Extinction rate of two strains with mutation

Each site of an infinite chain is empty (0) or holds a particle (of strain A or B). Strings of adjacent sites change as follows:
A → 0 at rate 1
B → 0 at rate 1.5
A → B at rate 1
B → A at rate 0.25
A0 → AA and 0A → AA at rate 0.75 each
B0 → BB and 0B → BB at rate 0.5 each
Bound the gap α above the empty state: the supremum of the rates at which the mean particle number decays exponentially from every finite start.

Bounds are rounded outwards (lower ones down, upper ones up). Percentages come from the printed bounds.

Let [w] count the occurrences of a pattern w, with * for any site, and let a prime denote the expected rate of change. Empty sites can be eliminated, as in [A0] = [A] − [AA] − [AB]. Then
[A]′ = −0.5[A] + 0.25[B] − 1.5[AA] − 0.75[AB] − 0.75[BA]
[B]′ = [A] − 0.75[B] − 0.5[AB] − 0.5[BA] − [BB]
[AA]′ = 1.5[A] − 5.5[AA] − 0.5[AB] − 0.5[BA] + 1.5[A*A] − 1.5[AAA] − 1.5[ABA]
[AB]′ = [AA] − 3.75[AB] + 0.25[BB] + 1.25[A*B] − 1.25[AAB] − 1.25[ABB]
[BA]′ = [AA] − 3.75[BA] + 0.25[BB] + 1.25[B*A] − 1.25[BAA] − 1.25[BBA]
[BB]′ = [B] + 0.5[AB] + 0.5[BA] − 4.5[BB] + [B*B] − [BAB] − [BBB]

Lower bounds. These equations need not close. It is enough to find a combination F, at least a multiple of the particle number, with F′ ≤ −γF in every finite configuration; then α ≥ γ.
- F = 5[A] + 2[B] has F′ = −0.5[A] − 0.25[B] − 7.5[AA] − 4.75[AB] − 4.75[BA] − 2[BB]. On the configurations A, B, AA, AB, BA, BB, −F′/F is 0.10, 0.13, 0.85, 0.79, 0.79, 0.63. In general −F′ − 0.1F = 0.05[B] + 7.5[AA] + 4.75[AB] + 4.75[BA] + 2[BB] ≥ 0, so α ≥ 0.1.
- F = 100[A] + 53[B] − 42[AA] − 28[AB] − 28[BA] − 17[BB] = 58[A] + 36[B] + 28[0A] + 17[0B] + 14[A0] + 3[AB] has F′ = −60[A] − 31.75[B] + 25[AA] + 16[AB] + 16[BA] + 9.5[BB] − 63[A*A] − 35[A*B] + 63[AAA] + 35[AAB] + 63[ABA] + 35[ABB] − 35[B*A] − 17[B*B] + 35[BAA] + 17[BAB] + 35[BBA] + 17[BBB]. On the configurations A, B, AA, AB, BA, BB, −F′/F is 0.60, 0.60, 0.60, 0.61, 0.61, 0.61. In general −F′ − 0.59F = 0.78[A] + 0.48[B] + 0.22[A0] + 0.74[AB] + 0.52[BA] + 0.53[BB] + 63[A0A] + 35[A0B] + 35[B0A] + 17[B0B] ≥ 0, so α ≥ 0.59.

Upper bounds. Ending the process once its particles span more than 2 sites only speeds the decay. The shapes A, B, AA, AB, BA, BB then have the generator G = [[−3.5,1,1.5,0,0,0], [0.25,−2.75,0,0,0,1], [2,0,−5.5,1,1,0], [1.5,1,0.25,−5,0,1], [1.5,1,0.25,0,−5,1], [0,3,0,0.25,0.25,−4.5]]. The vector f = (22, 18, 20, 20, 20, 20) has −Gf = (29, 24, 26, 24, 24, 26) ≤ 1.34f, so α ≤ 1.34. Widths 1, 2, 3, 5, 7 with f optimized give 2.50, 1.32, 0.937, 0.706, 0.652 (the last in 2 s).

An F with F′ ≥ −γF likewise gives α ≤ γ. Linear programs over the patterns up to each length, verified in integers, give:
length | α ≥ | α ≤ | seconds
1 | 0.109 | 1.36 | 0.2
2 | 0.603 | 0.847 | 0.2
3 | 0.626 | 0.723 | 0.3
4 | 0.630 | 0.674 | 0.8
5 | 0.631 | 0.653 | 9

So 0.631 ≤ α ≤ 0.652, a width of 3.2% of the upper bound. Counts of single sites reach 17% of the upper bound.